Raising a 2-RDM bound without knowing the answer: 6 electrons in 6 orbitals of the triplet [CH]=B[CH2] with its C3–H5 and C3–H6 bonds stretched to 2.70 Å

The triplet C₂H₃B (SMILES [CH]=B[CH2], with its heavy atoms numbered from the left), with its C3–H5 and C3–H6 bonds stretched from 1.08 to 2.70 Å. It lies in the yz plane. Bond lengths in Å: C1–B 1.38. We keep 6 electrons in 6 localized ROHF/cc-pVDZ orbitals of the triplet, and freeze the other 14. Filled in the mean field: 1 = σ(H5–C3–H6), 2 = sp(C3). Half filled: 3 = πy(C1–B), 4 = px(C1) − px(C3). Empty: 5 = σ*(H5–C3–H6), 6 = py(C3).

H = Σ h_pq E_pq + ½ Σ (pq|rs)(E_pq E_rs − δ_qr E_ps), where E_pq = a_p†a_q + b_p†b_q, and a and b annihilate up and down electrons. Our bounds are for this finite model, defined by these rounded integrals, with h_pq = h_qp, (pq|rs) = (qp|rs) = (rs|pq) and all others zero. All energies are in millihartree.
h11 = −1464, h22 = −2099, h33 = −1304, h44 = −1892, h55 = −1446, h66 = −1842, h13 = 72, h16 = 264, h25 = 277, h36 = −128
(11|11) = 291, (11|22) = 268, (11|33) = 155, (11|44) = 226, (11|55) = 317, (11|66) = 270, (22|22) = 516, (22|33) = 186, (22|44) = 426, (22|55) = 294, (22|66) = 457, (33|33) = 406, (33|44) = 249, (33|55) = 145, (33|66) = 221, (44|44) = 485, (44|55) = 230, (44|66) = 443, (55|55) = 363, (55|66) = 279, (66|66) = 511
(12|12) = 44, (13|13) = 16, (14|14) = 4, (15|15) = 155, (16|16) = 63, (23|23) = 2, (24|24) = 53, (25|25) = 76, (26|26) = 61, (34|34) = 3, (35|35) = 11, (36|36) = 20, (45|45) = 7, (46|46) = 22, (56|56) = 50
(11|13) = 22, (11|16) = 16, (11|25) = 17, (11|36) = 28, (22|13) = −9, (22|16) = −89, (22|25) = −125, (22|36) = 39, (33|13) = −40, (33|16) = −22, (33|25) = −22, (33|36) = −48, (44|13) = −30, (44|16) = −100, (44|25) = −106, (44|36) = 24, (55|13) = 32, (55|16) = 31, (55|25) = 19, (55|36) = 34, (66|13) = −21, (66|16) = −107, (66|25) = −99, (66|36) = 43
(12|15) = 66, (12|23) = 4, (12|26) = −22, (12|35) = 18, (12|56) = 44, (13|16) = 22, (13|25) = 19, (13|36) = 9, (14|34) = −2, (14|46) = −9, (15|23) = 15, (15|26) = 17, (15|35) = 40, (15|56) = 78, (16|25) = 58, (16|36) = −8, (23|26) = 6, (23|35) = 3, (23|56) = 5, (24|45) = −18, (25|36) = −5, (26|35) = 2, (26|56) = −14, (34|46) = 3, (35|56) = 21

We want a good lower bound on the energy E of the lowest triplet, and will compare with a trial state only at the end. The variational 2-RDM (two-electron reduced density matrix) lower bound, or bootstrap, is a semidefinite program. Its unknowns are the one- and two-body moments (expectation values), and it minimizes ⟨H⟩ under conditions that the true state meets. The moments that it finds, the minimizer, need not be those of any state. They can be taken real, and averaged over spin rotations and the changes of orbitals' signs that leave H unchanged. For an open shell, averaging over rotations makes the program smaller but the bound weaker. We start with the sum rules ⟨N⟩ = 6, ⟨E_pq N⟩ = 6⟨E_pq⟩ and ⟨S²⟩ = 2, and with ⟨O†O⟩ ≥ 0 for every O that removes two electrons (the P condition), adds two (Q) or moves one (G). At each step we try further conditions, going on to larger ones, up to a limit, if none gains much. We shortlist them by their results, and from that list keep the cheapest that gains at least three quarters as much as the best.

For orbital 1, say, n1 = E11, m1 = 2 − n1, q1 = n1 − 1, S1 is its spin, and z1, s1 and d1 project on zero, single and double occupation. Numbers are computed in floating point unless they are called proved. Proved bounds are rounded outwards. Unproved energies and gains can be off by 1 in their last digit, as we round them so that they add up. Working uses the printed numbers, an expectation value given without working uses the unrounded moments, and a 0 may be a small number rounded.

Step 1. P, Q and G give −6575.338. We show a few of the moments, rounded, in units of 10⁻⁴.
moment | meaning | minimizer
n5 | electrons in σ*(H5–C3–H6) | 7333
m1 | holes in σ(H5–C3–H6) | 6236
n6 | electrons in py(C3) | 3153
m1n5 | holes in σ(H5–C3–H6) times electrons in σ*(H5–C3–H6) | 7860
m1n6 | holes in σ(H5–C3–H6) times electrons in py(C3) | 3742
m2n5 | holes in sp(C3) times electrons in σ*(H5–C3–H6) | 3630
S3·S6 | spin correlation of πy(C1–B) and py(C3) | −1808
S1·S2 | spin correlation of σ(H5–C3–H6) and sp(C3) | −1001
S1·S5 | spin correlation of σ(H5–C3–H6) and σ*(H5–C3–H6) | 842
E61E52 | electrons from σ(H5–C3–H6) to py(C3) and from sp(C3) to σ*(H5–C3–H6) | −4835
E51² | a pair from σ(H5–C3–H6) to σ*(H5–C3–H6) | −3798
E12E65 | electrons from sp(C3) to σ(H5–C3–H6) and from σ*(H5–C3–H6) to py(C3) | −3310

Erdahl's T1 condition is ⟨O†O + OO†⟩ ≥ 0 for any sum O of products of three annihilators. The three-body terms cancel. T2 is like T1, but for products of a creator followed by two annihilators. The negative eigenvalues of the whole T1 matrix, over spin orbitals, add up to −17133 in those units, with most weight on products of the orbitals 236 (11%), 126 (7%), 135 (6%) and 136 (6%). Those of T2 add up to −60440, led by 6†36 (4%), 6†16 (4%), 2†25 (3%) and 3†26 (3%).

To find the numbered tests, we scan thousands of simple inequalities at the minimizer, and pick a few that it breaks, favouring short ones with a large estimated gain.

(1) An odd number of electrons in πy(C1–B) leaves a net spin. With Y = q3 and T = S3 + 2 S6, Y + 2Tz is odd, so its square is at least 1, and averaging over rotations gives 3Y² + 4T² ≥ 3.
⟨Y²⟩ = ⟨1 − s3⟩ = 10000 − 8610 = 1390
⟨T²⟩ = ⟨¾ s3 + 3 s6 + 4 S3·S6⟩ = ¾(8610) + 3(1976) + 4(−1808) = 5153.5
⟨3Y² + 4T² − 3⟩ = 3(1390) + 4(5153.5) − 30000 = −5216, which is impossible.

(2) An orbital that is empty or doubly occupied acts as a spin ½ (Anderson's pseudospin), which adding a pair flips. W = ¼[(n2 − 1)(n3 − 1) + (E23² + E32²)] is a product of the pseudospins of sp(C3) and πy(C1–B). It is ¼ or −¾ if neither is singly occupied, and otherwise 0. So W ≤ ¼(1 − s3).
⟨¼(1 − s3) − W⟩ = ⟨¼ − ¼ q3 − ¼ s3 + ¼ m2q3 − ½ E32²⟩ = 2500 − ¼(1192) − ¼(8610) + ¼(−287) − ½(126) ≈ −85, which is impossible.

(3) The spin of py(C3) can't pair fully with πy(C1–B) and σ*(H5–C3–H6) at once. They have spin j ≤ 1, and its product with a spin ½ is at least −(j + 1)/2. So S6·(S3 + S5) ≥ −s6.
⟨s6 + S3·S6 + S5·S6⟩ = 1976 + (−1808) + (−817) = −649, which is impossible.

Three sets in braces give the orbitals for each of O's three factors. Doublet or quartet limits O to that spin. We can ask that a few orbitals have a positive reduced density matrix, with only the electron numbers and spins that the other orbitals can complete. Its higher moments are new unknowns, shared with any other condition on those orbitals. A triangle inequality says that the probabilities of an occupation pattern on three spin orbitals and of its opposite have a nonnegative sum.
A condition's cost is its number of Lagrange multipliers: one for an equation or inequality, and r(r + 1)/2 for each spin block with r rows, which makes 2034 for P, Q and G. Its least eigenvalue is that of its matrix at the current minimizer, in the moments' units, with a row for each distinct product of operators. Its gain is the rise in the bound when we add it and solve again. A density matrix has a row for each allowed state. Higher moments are chosen to make the least eigenvalue as large as possible, even where kept conditions share them.
To search for good orbitals for a type of condition, we estimate the gains of many choices, solve with up to three of the most promising, and list the best. Other candidates may just take the orbitals of a numbered test. In all we solve with 14 conditions, and list 11.
condition | cost | least eigenvalue | gain
(3) alone | 1 | – | 0.421
(2) alone | 1 | – | 0.075
density matrix of {3,6} | 15 | −58 | 0.752
(1) for every choice of orbitals | 30 | – | 0.249
(2) for every choice of orbitals | 30 | – | 0.095
doublet T2 on {1,3,6}†{4}{2,5} | 78 | −442 | 0.938
density matrix of {2,3,6} | 103 | −34 | 3.917
density matrix of {3,5,6} | 103 | −41 | 2.230
quartet T2 on {2,3,6}†{1,3,6}{2,3,6} | 171 | −448 | 2.264
doublet T1 on {4}{1,5,6}{1,2,3,5} | 210 | −649 | 5.014
all triangle inequalities | 440 | −217 | 0.326
We keep the density matrix of {2,3,6}, and the bound rises to −6571.421.

Step 2. The unit is now 10⁻³. From here on we mostly pick moments that have changed a lot, or that a test below depends on.
moment | meaning | last minimizer | minimizer
S1·S2 | spin correlation of σ(H5–C3–H6) and sp(C3) | −100 | −116
S1·S3 | spin correlation of σ(H5–C3–H6) and πy(C1–B) | 64 | 24
S2·S4 | spin correlation of sp(C3) and orbital 4 | 40 | 49
E52 | an electron from sp(C3) to σ*(H5–C3–H6) | 99 | 133
E53² | a pair from πy(C1–B) to σ*(H5–C3–H6) | 51 | 72

The negative eigenvalues of T1 add up to −1521, led by 236 (7%), 245 (7%), 136 (6%) and 145 (5%). Those of T2 add up to −5734, led by 5†36 (3%), 6†16 (3%), 2†25 (3%) and 3†15 (3%).

(4) W = 3 S1·S2 − 5 S2·S4 vanishes unless sp(C3) has an unpaired electron. If only orbital 1 has one too, W ≥ −9/4, and if only 4 has, W ≥ −5/4. If both have, W is −½ in the quartet and −3 or 4 in the doublets. So W ≥ −3 s2.
⟨3 s2 + 3 S1·S2 − 5 S2·S4⟩ = 3(166) + 3(−116) − 5(49) = −95, which is impossible.

(5) W = ¼[(n3 − 1)(n5 − 1) + (E35² + E53²)] is a product of the pseudospins of πy(C1–B) and σ*(H5–C3–H6). It is ¼ or −¾ if neither is singly occupied, and otherwise 0. So W ≤ ¼(1 − s3).
⟨¼(1 − s3) − W⟩ = ⟨¼ + ¼ q3 − ¼ s3 − ¼ q3n5 − ½ E53²⟩ = 250 + ¼(99) − ¼(882) − ¼(173) − ½(72) = −25, which is impossible.

(6) The spin of orbital 4 can couple to sp(C3) only while that holds one electron, and S2·S4 is −¾ in a singlet and ¼ in a triplet. So S2·S4 ≤ ¼ s2.
⟨¼ s2 − S2·S4⟩ = ¼(166) − 49 = −7.5, which is impossible.

We solve with 18 conditions, and list 11.
condition | cost | least eigenvalue | gain
(4) alone | 1 | – | 0.118
(6) alone | 1 | – | 0.053
(5) alone | 1 | – | 0.126
density matrix of {2,4} | 15 | −4.0 | 0.506
density matrix of {1,2,4} | 103 | −4.4 | 1.143
density matrix of {2,4,5} | 103 | −4.7 | 2.709
doublet T2 on {1,3,6}†{4}{2,4,5} | 120 | −51 | 0.894
doublet T1 on {4}{1,5,6}{1,2,3,5} | 210 | −72 | 3.670
doublet T1 on {4}{1,3,5,6}{2,3,5,6} | 276 | −75 | 4.407
quartet T2 on {1,2,5,6}†{1,3,6}{2,3,6} | 300 | −37 | 2.102
density matrices of {1,3,5}, {2,4,5} and {3,4,6} | 309 | −5.6 | 5.111
We keep doublet T1 on {4}{1,3,5,6}{2,3,5,6}, and the bound rises to −6567.014.

Step 3.
moment | meaning | last minimizer | minimizer
s4 | orbital 4 singly occupied | 774 | 783
S1·S4 | spin correlation of σ(H5–C3–H6) and orbital 4 | 59 | −5
S4·S5 | spin correlation of orbital 4 and σ*(H5–C3–H6) | 14 | −40
E63q4 | an electron from πy(C1–B) to py(C3), times excess electrons in orbital 4 | −140 | −159
E53E56 | electrons from πy(C1–B) to σ*(H5–C3–H6) and from py(C3) to σ*(H5–C3–H6) | 98 | 56

The negative eigenvalues of T1 add up to −818, led by 236 (11%), 256 (8%), 135 (7%) and 255 (7%). Those of T2 add up to −3261, led by 2†25 (5%), 1†26 (5%), 2†12 (5%) and 6†16 (4%).

T2′ extends T2 by letting each of its two squares add its own single annihilators, on any of the same orbitals, to O.
(7) This tests the amplitude for moving an electron from πy(C1–B) to py(C3) with the T2′ operators u = E64a4, v = E34a4 and w = q4a6, writing (u,v) for ⟨u†v + vu†⟩.
(u,u) = ⟨½ + ½ q4 − ½ s4 − ½ q4n6⟩ = 500 + ½(−206) − ½(783) − ½(−15) = 13
(v,v) = ⟨½ − ½ s4 − ½ q3q4⟩ = 500 − ½(783) − ½(−102) = 159.5
(w,w) = ⟨1 − s4⟩ = 1000 − 783 = 217
(u,v) = ⟨−½ E63q4⟩ = −½(−159) = 79.5
(u,w) = ⟨−E64²⟩ = −17
(v,w) = ⟨−E34E64⟩ = 18
For O = 7u − 3v + w, (O,O) = 49(13) + 9(159.5) + 217 − 42(79.5) + 14(−17) − 6(18) = −1395.5, which is impossible.

Braces limit O to some orbitals.
We solve with 13 conditions, and list 8.
condition | cost | least eigenvalue | gain
(7) with any coefficients | 6 | −24 | 0.202
(7) for every choice of orbitals | 120 | – | 0.193
density matrices of {1,2,5} and {3,4,6} | 206 | −3.7 | 2.529
density matrices of {1,3,5}, {2,4,5} and {3,4,6} | 309 | −3.3 | 2.760
quartet T2 on {1,2,3,5,6}†{1,3,6}{2,3,6} | 465 | −33 | 1.490
doublet T2 on {2,5,6}†{1,3}{1,3,5,6} | 666 | −46 | 0.935
density matrix of {1,3,4,6} | 813 | −1.4 | 7.234
doublet T1 on {1,2,3,5,6} | 820 | −63 | 7.777
We keep the density matrix of {1,3,4,6}, and the bound rises to −6559.780.

Step 4.
moment | meaning | last minimizer | minimizer
z2 | sp(C3) empty | 69 | 74
S1·S3 | spin correlation of σ(H5–C3–H6) and πy(C1–B) | 41 | 82
S3·S4 | spin correlation of πy(C1–B) and orbital 4 | 39 | −23
S3·S5 | spin correlation of πy(C1–B) and σ*(H5–C3–H6) | 129 | 143
E61E52 | electrons from σ(H5–C3–H6) to py(C3) and from sp(C3) to σ*(H5–C3–H6) | −366 | −392

The negative eigenvalues of T1 add up to −398, led by 255 (18%), 235 (9%), 116 (9%) and 135 (8%). Those of T2 add up to −1776, led by 2†25 (11%), 2†12 (9%), 2†26 (6%) and 5†26 (4%).

(8) W = 2 S1·S2 + S2·S5 vanishes unless sp(C3) has an unpaired electron. If only orbital 1 has one too, W ≥ −3/2, and if only 5 has, W ≥ −¾. If both have, W is ¾ in the quartet and −¾ ± ½√3 in the doublets. So, rounding down, W ≥ −(13/8) s2.
⟨(13/8) s2 + 2 S1·S2 + S2·S5⟩ = (13/8)(135) + 2(−117) + (−70) ≈ −85, which is impossible.

(9) This tests the amplitude for moving two electrons from sp(C3) and σ*(H5–C3–H6) to σ(H5–C3–H6) and py(C3) with the T2 operators u = E35a2, v = E36a1, w = E15a5 and x = E21a2.
(u,u) = ⟨½ m2 + ½ n5 + ½ m2q3 − ½ m2n5 − ½ q3n5 − 2 S3·S5⟩ = −7, which is already impossible
(v,v) = ⟨½ m1 + ½ n6 + ½ m1q3 − ½ m1n6 − ½ q3n6 − 2 S3·S6⟩ = 605
(w,w) = ⟨1 − ½ m1 − n5 + d5 + ½ m1n5⟩ = 394
(x,x) = ⟨1 − z2 − 2 S1·S2⟩ = 1160
(u,v) = ⟨½ E12E65⟩ = −136
(u,w) = ⟨−½ E31E52 − ½ E51E32⟩ = 60
(u,x) = ⟨E21E53⟩ = −38
(v,w) = 0
(v,x) = ⟨−E63 + ½ E63m2⟩ = −134
(w,x) = 0
For O = 12u + 3v − 2w + x, (O,O) = 144(−7) + 9(605) + 4(394) + 1160 + 72(−136) − 48(60) + 24(−38) − 12(0) + 6(−134) − 4(0) = −7215, which is impossible.

We solve with 11 conditions, and list 8.
condition | cost | least eigenvalue | gain
(9) alone | 1 | – | 0.083
(8) alone | 1 | – | 0.285
(8) for every choice of orbitals | 120 | – | 0.285
density matrices of {1,2,3}, {1,2,5}, {1,2,6} and {3,5,6} | 412 | −3.5 | 2.390
density matrix of {1,2,3,5} | 813 | −1.3 | 4.247
doublet T1 on {1,2,3,5,6} | 820 | −45 | 5.138
quartet T2 on {1,2,3,5}†{1,3,5,6}{2,3,5,6} | 820 | −40 | 0.792
doublet T2 on {1,2,3,5}†{2,6}{1,5,6} | 990 | −29 | 0.988
We keep the density matrix of {1,2,3,5}, and the bound rises to −6555.533.

Step 5.
moment | meaning | last minimizer | minimizer
s4 | orbital 4 singly occupied | 826 | 893
S3·S4 | spin correlation of πy(C1–B) and orbital 4 | −23 | 36
S3·S5 | spin correlation of πy(C1–B) and σ*(H5–C3–H6) | 143 | 95
E51² | a pair from σ(H5–C3–H6) to σ*(H5–C3–H6) | −260 | −391
E51E56 | electrons from σ(H5–C3–H6) to σ*(H5–C3–H6) and from py(C3) to σ*(H5–C3–H6) | 50 | 15

The negative eigenvalues of T1 add up to −119, led by 256 (14%), 135 (12%), 126 (11%) and 125 (9%). Those of T2 add up to −393, led by 5†26 (12%), 6†56 (10%), 1†26 (5%) and 6†15 (5%).

We solve with 18 conditions, and list 11.
condition | cost | least eigenvalue | gain
density matrices of {1,2,4}, {1,2,6} and {3,5,6} | 309 | −1.1 | 0.528
doublet T1 on {1,2}{1,5,6}{2,3,5,6} | 435 | −12 | 1.263
all triangle inequalities | 440 | 5.3 | 0.000
doublet T2 on {1,3,6}†{2,5}{1,3,6} | 666 | −12 | 0.316
density matrix of {1,2,5,6} | 813 | −0.45 | 1.776
doublet T1 on {1,2,3,5,6} | 820 | −15 | 2.067
quartet T2 on {1,2,3,5,6} | 1275 | −10 | 0.074
all of T1 | 2695 | −15 | 2.219
T2′ on {1,2,5,6} | 2928 | −14 | 0.422
T2 on {1,2,3,5,6}†{1,2,5,6}{1,2,5,6} | 3705 | −11 | 0.293
T2′ on {1,2,3,5,6}†{1,5,6}{1,2,3,5,6} | 7705 | −26 | 1.610
We keep the density matrix of {1,2,5,6}, and the bound rises to −6553.757.

We stop here, at our limit of five steps.

How much is still missing? The bound has risen by 21.581, while the sum of T2's negative eigenvalues, in units of 10⁻³, has gone from −6044 to −158. But that sum can't see what T2 itself misses, so a small one doesn't mean a small gap. To know, we need an upper bound.
A configuration lists the number of electrons in each orbital. The upper bound comes from a trial state, here the lowest triplet eigenvector, at −6546.209. Its main configurations, with their weights rounded down, are 221100 53.5%, 021120 17.8%, 111111 15.1%, 211110 3.9%, 121101 1.9%, 112110 1.8%. So the gap was 29.129 and is now 7.548, with 74% of it closed.

These five additions cost 2818. Leaving out each addition in turn would lose 0.060, 2.687, 5.588, 2.098 and 1.776. For comparison, P, Q and G would leave 12.674 with all of T1 at a cost of 2695, or 7.145 with all of T2′ at a cost of 30201.

For the member of the multiplet with Sz = S, which S₊ annihilates, instead of the average over rotations, P, Q and G alone would cost 5772 and leave an energy gap of 15.322.

For the conditions that we kept, the Lagrange multipliers write H as a constant plus terms with nonnegative expectation values (a sum-of-squares certificate, too long to print). Rounding them and the trial state, checking in exact arithmetic and rounding the result outwards proves −6553.758 ≤ E ≤ −6546.208.
Evaluating the certificate in the trial state shows where the remaining gap is, rounded so as to add up: 0.424 in P, 0.288 in Q, 0.676 in G, 0.109 in the density matrix of {2,3,6}, 1.469 in doublet T1 on {4}{1,3,5,6}{2,3,5,6}, 1.620 in the density matrix of {1,3,4,6}, 2.177 in the density matrix of {1,2,3,5} and 0.785 in the density matrix of {1,2,5,6}.